When do the charges 1 and −3 bind the state (0,0,0)?

An electron in ℝ³ has H = −½Δ − 1/r_A + 3/r_B in atomic units, with A and B fixed R apart. In ξ = (r_A+r_B)/R and η = (r_B−r_A)/R, that state has axial angular momentum m = 0, no node in ξ and no node in η. We enclose the critical distance R* beyond which its energy E is negative.

Bounds are rounded outwards (lower ones down, upper ones up). Gaps and percentages come from the printed bounds, and the last table's shares are rounded down.

Far apart it is A's n = 1 parabolic state with n₁ = 0 and n₂ = 0, and E ≈ −1/2 + 3/R, whose first two terms cancel at R = 6. By scaling, a level once bound stays so as R grows. At zero energy, 2r_Ar_B·H splits into X = −∂(ξ²−1)∂ + 2Rξ and Y = −∂(1−η²)∂ − 4Rη. The state is bound exactly when X's lowest eigenvalue α and Y's lowest β have α + β < 0.
Put κ² = 4R and x = κ(ξ−1). Expand in Laguerre functions, f = e^(−x/2) Σ cₖLₖ(x). X is the diagonal κ(2k+1) + κ²/2 + ¼, plus D†D with D = x d/dx + ½. D†D is a sum of squares, Σ ¼[k·cₖ₋₁ − (k+1)cₖ₊₁]². On series Σ (2l+1)uₗPₗ(η) of Legendre polynomials, Y has the form Σ [(2l+1)(l²+l−4R)uₗ² + 4R(l+1)(uₗ−uₗ₊₁)²]. Dropping squares lowers every eigenvalue, setting coefficients to zero raises it, and the negative pivots of Gaussian elimination count a form's negative eigenvalues. Forms are shown rounded, but their pivots come from the exact ones.

Take κ = 4.7, so R = 5.5225, and drop the squares that reach k ≥ 3 or l ≥ 6. X − 16 leaves a tail ≥ 28.1 and
−0.005c₀² + 9.395c₁² + 18.80c₂² + 0.25c₁² + 0.25(c₀ − 2c₂)²,
with the pivots 0.245 (c₀), 9.65 (c₁), 18.8 (c₂), so α ≥ 16. Y + 16 leaves a tail ≥ 35.9 and this matrix:
l | diagonal | to l+1 | pivot
0 | 16 | −22.09 | 16.0
1 | 54 | −44.18 | 23.5
2 | 110 | −66.27 | 26.9
3 | 196 | −88.36 | 33.0
4 | 324 | −110.5 | 87.7
5 | 373.5 | – | 234
With no negative pivot, β ≥ −16, so R* ≥ 5.5225.

Take κ = 4.9, so R = 6.0025, and zero the coefficients with k ≥ 3 or l ≥ 6. X − 17.5 leaves the form
−0.345c₀² + 9.455c₁² + 19.26c₂² + 0.25c₁² + 0.25(c₀ − 2c₂)² + 0.25(2c₁)² + 0.25(3c₂)²,
with the pivots −0.0950 (c₀), 10.7 (c₁), 25.1 (c₂), so α < 17.5. Y + 17.5 leaves this matrix:
l | diagonal | to l+1 | pivot
0 | 17.5 | −24.01 | 17.5
1 | 58.5 | −48.02 | 25.6
2 | 117.5 | −72.03 | 27.3
3 | 206.5 | −96.04 | 16.3
4 | 337.5 | −120.1 | −228
5 | 522.5 | – | 586
With one negative pivot, β < −17.5, so R* < 6.0025.

With R tuned, longer cuts close in on R*:
Laguerre terms | Legendre terms | R* ≥ | R* < | gap/R* | time
2 | 2 | 2.3 | 51.0 | 839% | 9 ms
2 | 4 | 5.01 | 6.00 | 17% | 10 ms
3 | 6 | 5.8000 | 5.8077 | 0.13% | 10 ms
3 | 8 | 5.8055 | 5.8069 | 0.024% | 20 ms
4 | 8 | 5.8055 | 5.8069 | 0.024% | 20 ms
6 | 8 | 5.806688 | 5.806710 | 0.00038% | 10 ms
9 | 10 | 5.80670720 | 5.80670722 | 3.4×10⁻⁷% | 30 ms
The estimate 6 was 3.3% too large.

Past 5.81, separation at E < 0 encloses the energy:
R | E | share of −1/2, at least | large-R series
6.4 | [−0.0427, −0.0426] | 8.5% | −0.0313
7.5 | [−0.107, −0.106] | 21% | −0.100
9.3 | [−0.181, −0.180] | 36% | −0.177
12 | [−0.251, −0.250] | 50% | −0.250
17 | [−0.324, −0.323] | 64% | −0.324
29 | [−0.397, −0.396] | 79% | −0.397